Metropolis dynamics of the ferromagnetic Ising chain in a field

Each site of an infinite chain has a spin + or −. A configuration's weight has a factor 4 for each pair of equal neighbours and 3/2 for each + spin. Each site flips at the rate min(1, new weight/old weight). Bound the generator's gap Δ in equilibrium.

All bounds are rounded outwards (lower ones down, upper ones up), and the certificate's g − Σa is rounded down. The percentage width comes from the printed bounds, as does the percentage after “at least”, which is rounded down.

Minus the generator is H = Σhᵢ, where hᵢ flips site i (the dot), and is a projector times the sum g of its two rates:
context | + → − | − → + | g
+·+ | 1/24 | 1 | 25/24
+·− −·+ | 2/3 | 1 | 5/3
−·− | 1 | 3/32 | 35/32

Path coupling gives Δ ≥ κ if a one-site difference between two copies always heals faster, by κ, than it spreads. It spreads to a neighbour at the difference of that neighbour's two flip rates. The worst contexts, one for each net rate:
context | healing rate | spreading rates at offsets −1,1 | net
+−·−− | 35/32 | 0, 29/32 | 3/16
++·−− | 5/3 | 5/8, 29/32 | 13/96
++·+− | 25/24 | 5/8, 1/3 | 1/12
++·++ | 25/24 | 5/8, 5/8 | −5/24
−−·−− | 35/32 | 29/32, 29/32 | −23/32
So it fails.

On 2 free sites (in parentheses) between fixed ones, the nonzero blocks of H are
+(++,+−,−+,−−)+: [[2,−1,−1,0], [−24,40,0,−16], [−24,0,40,−16], [0,−24,−24,48]]/24, characteristic polynomial x(3x − 5)(36x² − 135x + 80), eigenvalues 0, (45 − √745)/24, 5/3, (45 + √745)/24
+(++,+−,−+,−−)− (and 1 more with this spectrum): [[68,−64,−4,0], [−96,160,0,−64], [−96,0,192,−96], [0,−96,−9,105]]/96, characteristic polynomial x(2304x³ − 12600x² + 21305x − 10695), eigenvalues 0, 0.911, 1.96, 2.59
−(++,+−,−+,−−)−: [[128,−64,−64,0], [−96,192,0,−96], [−96,0,192,−96], [0,−9,−9,18]]/96, characteristic polynomial x(x − 2)(48x² − 169x + 85), eigenvalues 0, 0.608, 2, 2.91

On 3 free sites, the slowest blocks of H are
+(+++,++−,+−+,+−−,−++,−+−,−−+,−−−)+: [[12,−4,−4,0,−4,0,0,0], [−96,164,0,−64,0,−4,0,0], [−96,0,224,−64,0,0,−64,0], [0,−96,−96,256,0,0,0,−64], [−96,0,0,0,164,−4,−64,0], [0,−96,0,0,−96,288,0,−96], [0,0,−96,0,−96,0,256,−64], [0,0,0,−96,0,−9,−96,201]]/96, eigenvalues 0, 0.580, 1.24, 1.82, 2.17, …
−(+++,++−,+−+,+−−,−++,−+−,−−+,−−−)−: [[132,−64,−4,0,−64,0,0,0], [−96,224,0,−64,0,−64,0,0], [−96,0,288,−96,0,0,−96,0], [0,−96,−9,201,0,0,0,−96], [−96,0,0,0,224,−64,−64,0], [0,−96,0,0,−96,288,0,−96], [0,0,−9,0,−96,0,201,−96], [0,0,0,−9,0,−9,−9,27]]/96, eigenvalues 0, 0.416, 1.39, 1.87, 2.36, …

A short certificate, checked exactly, is M = {h₁,h₂} + ΣᵢΣ_P aᵢ(P) g(P) Pᵢ ≥ 0, where h = Σg(P) P, with one projector P for each context:
context | g | a₁, a₂ | g − Σa
+·+ | 25/24 | 0.46, 0.47 | 0.111
+·− | 5/3 | 0.5, 1.05 | 0.116
−·+ | 5/3 | 1.05, 0.5 | 0.116
−·− | 35/32 | 0.5, 0.48 | 0.11375
The anticommutators have total weight 1 at distance 1, as in H², and farther terms commute and have products ≥ 0. So the translates of M add up to at most H² − 0.111H, and Δ ≥ 0.111.

The transfer matrix on +, − is [[12,2], [3,8]]/2. From 2x² − 20x + 45 = 0 its top eigenvalue is (10 + √10)/2, with left vector (1, 0.3874) and right (1, 0.5811). Unrounded, these give P(++) = 0.744, P(+−) = 0.072, P(−+) = 0.072, P(−−) = 0.112.

Upper bounds. A test function Σₓe^(ikx)uₓ gives Δ ≤ f/S, its Dirichlet form over its variance, per site. Below, [w] is 1 where the string w occurs and 0 elsewhere. For u = spin at k = 0, f sums probability × rate × |change|² over one direction of each move that contributes: +(−→+) 0.0721 × 1 × 4; −(−→+)+ 0.0438 × 1 × 4; −(−→+)− 0.0679 × 3/32 × 4. S is the Fourier sum of the covariances at all distances, and both come from unrounded values. The best few distinct bounds from each length of string, with k the best multiple of π/2 or π/3 for each u:
u | mean | covariance at distance 0, 1, … | k | S | f | Δ ≤
spin | 0.632 | 0.600, 0.312, 0.162 | 0 | 1.90 | 0.489 | 0.258
[++] | 0.744 | 0.190, 0.125, 0.0648 | 0 | 0.7093 | 0.2007 | 0.283
[−−] | 0.112 | 0.0992, 0.0554, 0.0288 | 0 | 0.330 | 0.113 | 0.343
[+++] | 0.678 | 0.218, 0.158, 0.104 | 0 | 0.966 | 0.310 | 0.321
[−−−] | 0.0679 | 0.0633, 0.0367, 0.0205 | 0 | 0.222 | 0.0875 | 0.395
[++++] | 0.619 | 0.236, 0.181, 0.132, 0.0861 | 0 | 1.22 | 0.437 | 0.359
Optimizing u on 2, 3, 4, 7, 9 sites (2, 4, 8, 64, 256 parameters, 0.5 s) gives Δ ≤ 0.258, 0.2514, 0.2493, 0.2479, 0.2478 at k = 0.

Lower bounds. Let εₘ be the least nonzero level of m consecutive terms with the worst fixed boundary. Terms more than 1 apart commute, so their products are ≥ 0, and ‖h‖ ≤ 5/3. Squaring the block and adding its translates, as Knabe did, then gives Δ ≥ (mεₘ − 5/3)/(m − 1). Gosset and Mozgunov's weights j(m + 1 − j) on the terms give (75/77)(ε₈ − 1/9) at m = 8. More flexibly, a semidefinite program makes Σᵢⱼhᵢhⱼ/(m − |i − j|) − γΣhᵢ/m + Y⊗1 − 1⊗Y ≥ 0 on the block, where Y acts on the excited states of m − 1 terms, within each class of strings that they connect. Over all translates Y cancels and only distant products are missing, so H² ≥ γH and Δ ≥ γ.
m | largest matrix | εₘ ≥ | that boundary | Knabe | Gosset–Mozgunov | unknowns in Y | γ | seconds
2 | 4 | 0.6079 | −…− | none | none | 4 | 0.117 | 0.02
3 | 8 | 0.4159 | −…− | none | none | 24 | 0.173 | 0.02
4 | 16 | 0.3306 | −…− | none | none | 112 | 0.209 | 0.03
5 | 32 | 0.2896 | −…− | none | 0.0563 | 480 | 0.229 | 0.09
6 | 64 | 0.2691 | −…− | none | 0.0938 | 1984 | 0.2397 | 2
7 | 128 | 0.2586 | −…− | 0.0239 | 0.119 | 8064 | 0.2440 | 89
8 | 256 | 0.2533 | −…− | 0.0513 | 0.138 | – | not run | 0.1

What mattered at m = 6. Each version of that inequality is limited by a worst block state (uncertified), whose products at distance 0, 1, … add up to about the best γ, in units of its energy. With Y = 0 it has 5, 18, 27, 27, 18, 5% of its energy on successive terms, whereas Y forces equal shares.
version | % of its energy in the leading contexts | products by distance | γ
Y = 0 | +·−: 32.6, −·+: 32.6, −·−: 28.9, +·+: 5.9 | 1.4644, −1.4467, 0.0172, 0.0049, 0.0011, 0.0001 | 0.0410
no products beyond distance 1 | −·−: 43, +·−: 26, −·+: 26, +·+: 5 | 1.395, −1.268 | 0.126
full | +·−: 31, −·+: 31, +·+: 25, −·−: 13 | 1.442, −1.230, 0.016, 0.007, 0.004, 0.003 | 0.2397

So 0.2440 ≤ Δ ≤ 0.2478, a width of 1.5% of the upper bound. The level ε₈ exceeds Δ by at least 2.2%.